Certified correlations of a spin-(1, ½, ½, ½, ½) Heisenberg strip with five sites, two triangles and one pendant spin per cell

Each cell n ∈ ℤ has spins aₙ, bₙ, cₙ, dₙ and fₙ of lengths 1, ½, ½, ½ and ½ (ħ = 1), and

H = Σₙ [aₙ·bₙ + aₙ·dₙ − 1.5 (bₙ·cₙ + bₙ·dₙ + dₙ·fₙ + dₙ·aₙ₊₁) + cₙ·dₙ].

Bound the mean of O = fₙ·aₙ₊₁, averaged over n, in every ground state, and then other correlations.

Bounds, including those on probabilities, are rounded outwards (lower ones down, upper ones up). Widths and probabilities come from the printed bounds.

The spectrum of O runs from −1 to 0.5. A matrix-product state of bond dimension χ = 48 has energy at most U = −3.1302 per cell. A ground state of H is a trial state for H + tΣₙO, so if that operator's energy is at least L(t), then t⟨O⟩ ≥ L(t) − U.

For t = 0.5, that operator is the sum of the translates of

K = a₂·b₂ + a₂·d₂ − 1.5 b₂·c₂ − 1.5 b₂·d₂ + c₂·d₂ − 0.5 d₁·f₁ − d₂·f₂ − 0.5 d₁·a₂ − d₂·a₃ + 0.25 f₁·a₂ + 0.25 f₂·a₃.

The lowest sectors of K begin at −3.077 for total spin 0, −3.0961 for 1 and −3.031 for 2. So ⟨O⟩ ≥ (−3.097 + 3.1302)/0.5 ≥ 0.066.

Averaged over translations, any state's density matrix on the consecutive sites a₁, b₁, c₁, d₁, f₁, a₂, b₂, c₂, d₂, f₂ (written a₁…f₂) has equal marginals on its first and last five spins. Minimizing the energy over all such matrices, at round values of t picked with hindsight from the optimization below, gives:

t | L(t) | ⟨O⟩
−50 | −28.118 | ≤ 0.500
−20 | −13.123 | ≤ 0.500
−10 | −8.129 | ≤ 0.500
0.2 | −3.1321 | ≥ −0.010
0.5 | −3.074 | ≥ 0.112
1 | −3.251 | ≥ −0.121

With t optimized for each side, and shown rounded, the interval closes as follows. Each row rests on separate certificates, which are not printed. At infinite t, H drops out, which leaves a bound on O alone, such as an end of its spectrum. Widths are fractions of the operator's spectral range.

best cluster tried of each length, by L(0) | L(0) | best t (lower, upper) | ⟨O⟩ | width | time
a₁…a₂ | −3.307 | 0.37656, −∞ | 0.032 to 0.5 | 31% | 0.1 s
f₁…a₃ | −3.274 | 0.37656, −∞ | 0.032 to 0.5 | 31% | 0.2 s
d₁…a₃ | −3.251 | 0.436, −∞ | 0.092 to 0.5 | 27% | 0.5 s
d₁…b₃ | −3.226 | 0.443, −∞ | 0.112 to 0.5 | 26% | 0.9 s
a₁…f₂ | −3.208 | 0.423, −19 | 0.123 to 0.5 | 25% | 3 s

Without any U, a₁…f₂ allows −1 to 0.5; with U = −2.627 (χ = 1), −0.624 to 0.5; with U = −2.969 (χ = 2), −0.196 to 0.5; with U = −3.101 (χ = 4), 0.057 to 0.5.

The same method bounds other means. The last two columns, from the density matrix that gives L(0) and from the trial state, are uncertified.

operator | spectral range | proved on a₁…f₂ | width | at L(0) | trial state
aₙ·bₙ | 1.5 | −0.987 to −0.697 | 19% | −0.892 | −0.887
aₙ·dₙ | 1.5 | −0.904 to −0.535 | 25% | −0.743 | −0.704
bₙ·cₙ | 1 | −0.155 to 0.242 | 40% | 0.015 | 0.012
bₙ·dₙ | 1 | 0.101 to 0.25 | 15% | 0.192 | 0.181
cₙ·dₙ | 1 | −0.482 to 0.246 | 73% | −0.266 | −0.293
dₙ·fₙ | 1 | 0.143 to 0.25 | 11% | 0.233 | 0.235
dₙ·aₙ₊₁ | 1.5 | 0.304 to 0.496 | 13% | 0.431 | 0.402
fₙ·aₙ₊₁ | 1.5 | 0.123 to 0.5 | 25% | 0.410 | 0.393
aₙ·cₙ | 1.5 | −0.661 to 0.415 | 72% | 0.217 | 0.225

These averages over n have consequences. The spins aₙ and bₙ are entangled for at least some n, as −0.697 < −0.5, the limit for separable states. The spins aₙ and dₙ are entangled for at least some n, as −0.535 < −0.5. The spins dₙ and aₙ₊₁ add up to ½ with mean probability 0.2 to 13.1%. The signs of ⟨bₙ·cₙ⟩, ⟨cₙ·dₙ⟩ and ⟨aₙ·cₙ⟩ stay open.